A ring of 26 squares around 1/2 of a flux quantum

· A · · · · ·
· B · · · · ·
C D E F G H ·
I J ○ K L M ·
N O P Q R S ·
T U V W X Y Z

A flux f = 1/2 threads the hole ○, and the lettered unit squares are field-free, with Neumann walls. Bound the lowest eigenvalue λ₁ of the continuum magnetic Laplacian.

Bounds, including those on the difference between two levels, are rounded outwards (lower ones down, upper ones up). Gaps and that difference come from the printed bounds.

For an upper bound, let ψ have constant modulus, and let its phase change only across the strips from the hole to the outside: E of length 1; IJ and PV of length 2; KLM of length 3. They add like resistors, to Σ1/length = 7/3, so λ₁ ≤ π²/(26×7/3) ≤ 0.163.

From below, split ψ into its means on the squares and a remainder, which costs at least π². That gives 1/λ₁ ≤ 1/a + 1/π², where a is the lowest level of the squares' graph Laplacian, with the phase π on OP and UV. Less 0.0464, that matrix has these Gaussian pivots:

square | neighbours | diagonal | pivot
A | B | 0.9536 | 0.954
B | A D | 1.9536 | 0.905
C | D I | 1.9536 | 1.954
D | B C E J | 3.9536 | 2.337
E | D F | 1.9536 | 1.526
F | E G K | 2.9536 | 2.298
G | F H L | 2.9536 | 2.518
H | G M | 1.9536 | 1.557
I | C J N | 2.9536 | 2.287
J | D I O | 2.9536 | 1.623
K | F L Q | 2.9536 | 2.399
L | G K M R | 3.9536 | 2.823
M | H L S | 2.9536 | 1.690
N | I O T | 2.9536 | 2.307
O | J N P U | 3.9536 | 2.519
P | O Q V | 2.9536 | 2.557
Q | K P R W | 3.9536 | 3.034
R | L Q S X | 3.9536 | 2.948
S | M R Y | 2.9536 | 1.734
T | N U | 1.9536 | 1.358
U | O T V | 2.9536 | 1.298
V | P U W | 2.9536 | 1.295
W | Q V X | 2.9536 | 1.463
X | R W Y | 2.9536 | 1.451
Y | S X Z | 2.9536 | 1.049
Z | Y | 0.9536 | 0.00020

All 26 are positive, so a > 0.0464 and λ₁ ≥ 0.0461. On Crouzeix–Raviart triangles of diameter h:

h | edges | Liu's bound | linear Ritz | gap/Ritz | time
1 | 171 | 0.0499 | 0.0623 | 20% | 30 ms
1/2 | 654 | 0.0531 | 0.0582 | 8.8% | 60 ms
1/4 | 2556 | 0.0545 | 0.0566 | 3.7% | 0.1 s
1/8 | 10104 | 0.05514 | 0.05593 | 1.4% | 0.4 s

Given Liu's bound on a higher level, Lehmann–Goerisch with quartic elements encloses two.

f | graph bound | given | λ₁ | λ₂ | strips' bound
1/10 | 0.00268 | λ₃ ≥ 0.351 | 0.003236 to 0.003237 | 0.1759 to 0.1760 | 3π²/4550 ≤ 0.00651
1/5 | 0.0104 | λ₃ ≥ 0.356 | 0.01268 to 0.01269 | 0.1598 to 0.1599 | 6π²/2275 ≤ 0.0261
3/10 | 0.0228 | λ₃ ≥ 0.361 | 0.02739 to 0.02740 | 0.1376 to 0.1377 | 27π²/4550 ≤ 0.0586
2/5 | 0.0373 | λ₃ ≥ 0.365 | 0.04488 to 0.04489 | 0.1146 to 0.1147 | 24π²/2275 ≤ 0.105
9/20 | 0.0435 | λ₃ ≥ 0.366 | 0.05232 to 0.05233 | 0.1056 to 0.1057 | 243π²/18200 ≤ 0.132
1/2 | 0.0461 | λ₃ ≥ 0.367 | 0.05552 to 0.05553 | 0.1019 to 0.1020 | 3π²/182 ≤ 0.163

At f = 1/2 they avoid crossing by 0.0463 to 0.0465, and the lower quartic state has these probabilities, in percent and uncertified:

  · 0.3   ·   ·   ·   ·   ·
  · 0.3   ·   ·   ·   ·   ·
0.9 0.4 0.4 2.5 4.5 5.5   ·
1.7 1.4   ○ 4.0 5.2 6.0   ·
2.7 3.0 4.1 5.1 6.0 6.7   ·
3.4 3.8 4.6 5.6 6.5 7.4 8.0